Bound states of a waveguide link with two leads

· · ← A · B ·
· · · C D E F
· G H I · · J
· · K · · · ·
← L M · · · ·
· N · · · · ·

The lettered columns are 3, 1, 3, 3, 3 and 2 wide, and the rows, from the top, 3, 1, 2, 2, 3 and 3 high. Each arrow continues its row or column to infinity. With hard walls, bound the eigenvalues λₙ of −∇² below the continuum.

Bounds are rounded outwards (lower ones down, upper ones up). Gaps and binding energies come from the printed numbers.

The leads are 3 wide, so the continuum's edge is π²/9 = 1.096623. Hersch's method gives each shared border its own number p, and adds p∫ψ² over that border to the energy on one side and −p∫ψ² on the other, which changes nothing in total. Each piece then separates into intervals with these Robin coefficients at their ends (∞ at walls), and λ₁ is at least the lowest piece's level. The table gives each interval's two coefficients and its ground state, with rounded constants and coordinates measured within the piece, and adds up the exact levels, each rounded down.

piece | x ends: ground state | y ends: ground state | level ≥
A | (0.47, ∞): sin(0.717(3−x)) | (0.13, ∞): sin(0.595(3−y)) | 0.514 + 0.354 = 0.868
B | (∞, ∞): sin(πx/3) | (−0.53, ∞): sinh(0.471(3−y)) | 1.096 − 0.222 = 0.874
C | (∞, 3): sin(0.945x) | (0.13, −0.13): exp(0.13y) | 0.893 − 0.017 = 0.876
D | (−3, 1.59): cosh(3.00(3−x) + 0.59) | (∞, ∞): sin(πy) | −9.001 + 9.869 = 0.868
E | (−1.59, 1.9): sinh(1.59(3−x) + 1.2) | (∞, 0.53): sin(1.85y) | −2.529 + 3.421 = 0.892
F | (−1.9, ∞): sinh(1.90(2−x)) | (1.28, ∞): sin(2.12(1−y)) | −3.603 + 4.473 = 0.870
G | (∞, −1.26): sinh(1.26x) | (∞, ∞): sin(πy/2) | −1.585 + 2.467 = 0.882
H | (1.26, −0.2): sin(0.769x + 0.55) | (−0.3, ∞): sin(0.526(2−y)) | 0.590 + 0.277 = 0.867
I | (0.2, ∞): sin(0.627(3−x)) | (∞, −0.13): sin(0.693y) | 0.392 + 0.479 = 0.871
J | (∞, ∞): sin(πx/2) | (∞, −1.28): sinh(1.26y) | 2.467 − 1.598 = 0.869
K | (∞, ∞): sin(πx) | (−3, 0.3): cosh(3.00(2−y) + 0.10) | 9.869 − 9.001 = 0.868
L | (0.47, 1): sin(0.577(3−x) + 0.52) | (0.53, ∞): sin(0.732(3−y)) | 0.332 + 0.536 = 0.868
M | (−1, ∞): (1−x) | (∞, 3): sin(0.945y) | 0.893
N | (∞, ∞): sin(πx/3) | (∞, −0.53): sinh(0.471y) | 1.096 − 0.222 = 0.874

The leads at A and L, with p = −0.47, have π²/9 − 0.47² ≥ 0.875. So λ₁ ≥ 0.867.

Cutting off a lead 1.5 widths down with a Robin wall of coefficient κ leaves a tail that costs at least its threshold minus κ². So λₙ is at least the smaller of that and the cut region's n-th level, which finite elements bound by Lehmann–Goerisch. The same functions, with tails that decay at the rate κ, give upper bounds. Binding is the edge minus the upper bound.

n | κ | lower | upper | binding/edge | gap/binding
1 | 0.3933 | 0.941807 | 0.941822 | 14.1% | 0.0097%
2 | 0.2828 | 1.01656 | 1.01659 | 7.30% | 0.037%

Neumann cuts at the arrows' tails leave level 3 at or above 1.665, so exactly two levels lie below the edge. The maps give the trial probabilities in percent (uncertified), with the sign of ψ, or ± where both signs matter.

n = 1, with 18% in the leads:
 ·  · <1  · <1  ·
 ·  · <1 <1 <1 <1
<1 <1 <1  ·  · <1
 · <1  ·  ·  ·  ·
64  2  ·  ·  ·  ·
16  ·  ·  ·  ·  ·

n = 2, with 30% in the leads:
  ·   · +50   ·  <1   ·
  ·   · +13  <1  <1  <1
 <1  <1  +7   ·   ·  <1
  ·  <1   ·   ·   ·   ·
 <1  <1   ·   ·   ·   ·
 <1   ·   ·   ·   ·   ·